The order of the low levels of N₂¹²⁺ at R = 1.5 bohr

Two electrons move in the continuum around fixed nuclei: N(1) and N(2) are a distance R apart, where R = 1.5. In atomic units Ĥ = h₁ + h₂ + 1/r₁₂, with h = −∇²/2 − 7/r_N(1) − 7/r_N(2). Energies omit the nuclear repulsion, 49/1.5 ≈ 32.667. The point group is D∞h, of whose rotations about the z axis only multiples of 45° are used to sort the states. Levels are numbered 1¹Σg⁺, 2¹Σg⁺, … in each sector. How much of their order can be proved?

Bounds are rounded outwards (lower ones down, upper ones up). Gaps come from the printed numbers.

The states of h below −6.7 are counted by the eigenvalues above 1 of its Birman–Schwinger kernel. Expanding that in 1300 Sturmians, with a bound on the rest, shows that eigenvalue number 16 is at most 0.957, so there are only 15: 4×σg + 3×σu + 2×πu + πg + δg. Gaussian orbitals |i⟩ approximate those, and πu + πg + 2×σu + 2×σg more allow for correlation. Bounds on their residuals prove h ≥ Σ eᵢ|i⟩⟨i| − 6.7(1 − P), where P projects on all 23. These are the main ones used below, with their radius about the centre of charge and their e:

orbital | √⟨r²⟩ | e
1σg | 0.784 | −29.190
1σu | 0.785 | −29.169
2σg | 0.643 | −13.070
1πu | 0.932 | −11.137
1πg | 1.0 | −10.171
3σg | 1.3 | −9.868
2σu | 1.3 | −9.704

Without repulsion a configuration has its bare energy, the sum of its e. A state with an electron outside P is only known to lie above −29.190 − 6.7 = −35.890, a ceiling on every bound from these orbitals. Bazley's projection restores part of the repulsion: by Cauchy–Schwarz, 1/r₁₂ is at least the operator that is (Q r₁₂ Q)⁻¹ on a set Q of configurations and 0 elsewhere, so that replacement lowers every level. Here Q holds all 529 products, and the true Ĥ in the same space gives upper bounds (5.1 s). Each gap is relative to the level's distance below the one-electron ion at −29.187.

level | leading configuration (uncertified) | its bare energy | lower | upper | gap
1¹Σg⁺ | (1σg)² 50% | −29.190 − 29.190 = −58.380 | −57.688 | −57.679 | 0.032%
1³Σu⁺ | 1σg 1σu over 99% | −29.190 − 29.169 = −58.359 | −57.688 | −57.679 | 0.032%
1¹Σu⁺ | 1σg 1σu over 99% | −29.190 − 29.169 = −58.359 | −54.614 | −54.119 | 2.0%
2¹Σg⁺ | (1σu)² 50% | −29.169 − 29.169 = −58.338 | −54.614 | −54.118 | 2.0%
1³Σg⁺ | 1σg 2σg 98% | −29.190 − 13.070 = −42.260 | −41.093 | −41.068 | 0.21%
2³Σu⁺ | 1σu 2σg 98% | −29.169 − 13.070 = −42.239 | −41.067 | −41.041 | 0.22%
3¹Σg⁺ | 1σg 2σg 97% | −29.190 − 13.070 = −42.260 | −41.002 | −40.943 | 0.50%
2¹Σu⁺ | 1σu 2σg 97% | −29.169 − 13.070 = −42.239 | −40.989 | −40.932 | 0.49%
1³Πu | 1σg 1πu 87% | −29.190 − 11.137 = −40.327 | −39.403 | −39.375 | 0.27%
1³Πg | 1σu 1πu 86% | −29.169 − 11.137 = −40.306 | −39.381 | −39.353 | 0.28%
1¹Πu | 1σg 1πu 84% | −29.190 − 11.137 = −40.327 | −39.380 | −39.346 | 0.33%
1¹Πg | 1σu 1πu 83% | −29.169 − 11.137 = −40.306 | −39.371 | −39.340 | 0.31%
2³Σg⁺ | 1σg 3σg 60% | −29.190 − 9.868 = −39.058 | −38.447 | −38.434 | 0.14%
3¹Σu⁺ | 1σu 3σg 56% | −29.169 − 9.868 = −39.037 | −38.442 | −38.429 | 0.14%
4¹Σg⁺ | 1σg 3σg 58% | −29.190 − 9.868 = −39.058 | −38.440 | −38.426 | 0.15%
3³Σu⁺ | 1σu 3σg 57% | −29.169 − 9.868 = −39.037 | −38.437 | −38.423 | 0.15%
2³Πg | 1σg 1πg 85% | −29.190 − 10.171 = −39.361 | −38.118 | −38.048 | 0.79%
2³Πu | 1σu 1πg 86% | −29.169 − 10.171 = −39.340 | −38.103 | −38.033 | 0.79%
2¹Πg | 1σg 1πg 81% | −29.190 − 10.171 = −39.361 | −38.009 | −37.876 | 1.5%
2¹Πu | 1σu 1πg 82% | −29.169 − 10.171 = −39.340 | −37.993 | −37.861 | 1.5%
4³Σu⁺ | 1σg 2σu 53% | −29.190 − 9.704 = −38.894 | −37.584 | −37.524 | 0.72%
3³Σg⁺ | 1σu 2σu 56% | −29.169 − 9.704 = −38.873 | −37.579 | −37.519 | 0.72%

The same calculation puts every other level at −37.413 or above, so exactly 7·1 + 4·2 + 7·3 + 4·6 = 60 states lie lower, counting each level's spin and spatial degeneracy. The proved order is {1¹Σg⁺, 1³Σu⁺} < {1¹Σu⁺, 2¹Σg⁺} < 1³Σg⁺ < 2³Σu⁺ < {3¹Σg⁺, 2¹Σu⁺} < {1³Πu, 1³Πg, 1¹Πu, 1¹Πg} < {2³Σg⁺, 3¹Σu⁺, 4¹Σg⁺, 3³Σu⁺} < {2³Πg, 2³Πu} < {2¹Πg, 2¹Πu} < {4³Σu⁺, 3³Σg⁺}, with chains of overlapping enclosures in braces. Within braces, 1³Πu lies below 1¹Πg. Repulsion puts 3³Σu⁺ below 2¹Πg, although 1σu 3σg starts 0.324 above 1σg 1πg.

Separate Temple–Lehmann bounds with correlated Gaussians narrow 1¹Σg⁺ to [−57.681106, −57.680870], 1³Σu⁺ to [−57.6807318, −57.6807067] and 1¹Σu⁺ to [−54.1390769, −54.1390560]. That sharpens the order to 1¹Σg⁺ < 1³Σu⁺ < {2¹Σg⁺, 1¹Σu⁺} < 1³Σg⁺ < 2³Σu⁺ < {3¹Σg⁺, 2¹Σu⁺} < {1³Πu, 1³Πg, 1¹Πu, 1¹Πg} < {2³Σg⁺, 3¹Σu⁺, 4¹Σg⁺, 3³Σu⁺} < {2³Πg, 2³Πu} < {2¹Πg, 2¹Πu} < {4³Σu⁺, 3³Σg⁺}. Within braces, 1³Πu lies below 1¹Πg.

Where one configuration makes up at least half of both a triplet and a singlet of the same symmetry, the best of these enclosures test Hund's rule. The means are those of the pure configuration in each spin:

configuration | levels | ⟨r₁₂⟩ | ⟨1/r₁₂⟩ | singlet − triplet | lower level
1σg 1σu | 1³Σu⁺, 1¹Σu⁺ | 1.51, 0.313 | 0.672, 4.37 | [3.5416298, 3.5416758] | triplet
1σg 2σg | 1³Σg⁺, 3¹Σg⁺ | 0.953, 0.937 | 1.24, 1.40 | [0.066, 0.150] | triplet
1σu 2σg | 2³Σu⁺, 2¹Σu⁺ | 0.956, 0.936 | 1.24, 1.39 | [0.052, 0.135] | triplet
1σg 1πu | 1³Πu, 1¹Πu | 1.13, 1.10 | 1.13, 1.24 | [−0.005, 0.057] | undecided
1σu 1πu | 1³Πg, 1¹Πg | 1.12, 1.11 | 1.14, 1.24 | [−0.018, 0.041] | undecided
1σg 3σg | 2³Σg⁺, 4¹Σg⁺ | 1.36, 1.35 | 1.01, 1.16 | [−0.006, 0.021] | undecided
1σu 3σg | 3³Σu⁺, 3¹Σu⁺ | 1.36, 1.35 | 1.01, 1.15 | [−0.019, 0.008] | undecided
1σg 1πg | 2³Πg, 2¹Πg | 1.17, 1.15 | 1.18, 1.32 | [0.039, 0.242] | triplet
1σu 1πg | 2³Πu, 2¹Πu | 1.17, 1.14 | 1.17, 1.33 | [0.040, 0.242] | triplet